How low can the lattice energy of rigid-ion Mg₂V₂S₇ be, over all crystal structures?

Ions are modelled as classical hard spheres with central point charges: Mg²⁺ of radius 0.7 Å, V⁵⁺ of radius 0.45 Å and S²⁻ of radius 1.85 Å. Two ions that don't overlap have the energy Z_i Z_j/r, with r in Å, so the unit is e²/(4πε₀ Å), about 14.4 eV. The radii only define a model, which needn't reproduce a real compound. Bound E₀, the infimum of the Ewald energy per formula unit over all periodic arrangements with the composition Mg₂V₂S₇, at any density and with any cell.

Bounds are rounded outwards (lower ones down, upper ones up). Gaps come from the printed bounds.

Onsager spreads each charge over its ion's surface. By Newton's theorem no pair energy changes, and the total with the self-energies Z²/(2R) is a nonnegative field energy. So E₀ ≥ −(8/0.7 + 50/0.45 + 28/1.85)/2 ≈ −(11.4286 + 111.1111 + 15.1351)/2 ≥ −68.9. Shells of like sign may overlap, since that only lowers their repulsion. So the cations' shells can grow by δ if the anions' shrink by δ. The best δ solves 8/(0.7 + δ)² + 50/(0.45 + δ)² = 28/(1.85 − δ)², and δ = 0.9 gives E₀ ≥ −(8/1.6 + 50/1.35 + 28/0.95)/2 ≈ −(5 + 37.037 + 29.4737)/2 ≥ −35.8.

The contact distances are Mg–Mg 1.4, Mg–V 1.15, Mg–S 2.55, V–V 0.9, V–S 2.3, S–S 3.7, and the radius ratios are 0.38 and 0.24. Each structure type (or its antitype) below has its free parameters tuned within a range and is shrunk until ions touch. Only the nearest shells are listed.
type | S around Mg | S around V | touching, to 0.5% | volume (Å³) | E, at most
pyrochlore | 2 at 3.02, 6 at 3.59 | 6 at 2.62, 6 at 5.02 | S–S | 341 | −24.98
The first is Fd-3m (origin choice 1) with a = 13.97, Mg at (5/8, 5/8, 5/8), V at (1/8, 1/8, 1/8), S at (0.188, 0, 0) and (1/2, 1/2, 1/2).
The pyrochlore type lies 10.82 above the better smearing bound. No shells overlap in it, so all of that is field energy.

More generally, replace each pair energy by a smooth h_ij(r) that is no larger beyond contact. If the matrix of Fourier transforms ĥ_ij(k) is positive semidefinite, the sum of h over all pairs and self-pairs is a sum of squares over k, so E₀ ≥ −[2h_MgMg(0) + 2h_VV(0) + 7h_SS(0)]/2. A semidefinite program takes h_ij as a Gaussian-smoothed pair energy plus a polynomial in r² times a Gaussian, and interval arithmetic verifies it. Its dual is the relaxed optimum, a set of neighbour shells (uncertified, and counted only above 0.02 neighbours) that no crystal need have. Gaps are relative to the best lattice energy found.
method | S touching Mg | S touching V | h_MgMg(0), h_VV(0), h_SS(0) | lower bound | gap | seconds (per Gaussian width)
ionic radii | – | – | 5.714, 55.556, 2.162 | −68.9 | 176% | –
shifted radii | – | – | 2.500, 18.519, 4.211 | −35.8 | 43% | –
degree 3 | 2.8 | 6.49 | 1.867, 13.114, 4.115 | −29.39 | 18% | 2.0
degree 7 | 2.36 | 5.98 | 1.836, 12.923, 3.948 | −28.58 | 14% | 2.5
degree 15 | 2.36 | 5.92 | 1.840, 12.957, 3.919 | −28.52 | 14% | 5.7
Degree 23 gave no better verified bound. So −28.52 ≤ E₀ ≤ −24.98.

nearest shells | relaxed optimum | pyrochlore type
Mg around Mg | 0.62 at 4.91, 3.48 at 7.98 | 6 at 4.94, 12 at 8.55
V around Mg | 2.9 at 4.69, 2.26 at 5.88 | 6 at 4.94, 6 at 6.98
S around Mg | 2.36 at 2.55, 9.76 at 5.19 | 2 at 3.02, 6 at 3.59
V around V | 7.32 at 4.47, 5.85 at 5.61 | 6 at 4.94, 12 at 8.55
S around V | 5.92 at 2.30, 27 at 4.95 | 6 at 2.62, 6 at 5.02
S around S | 12.3 at 3.70, 14.5 at 5.72 | 6.86 at 3.70–3.71, 1.71 at 4.36
Without the hard cores between like charges, the bound falls to −32.02, and the optimum has S–S pairs at 2.54.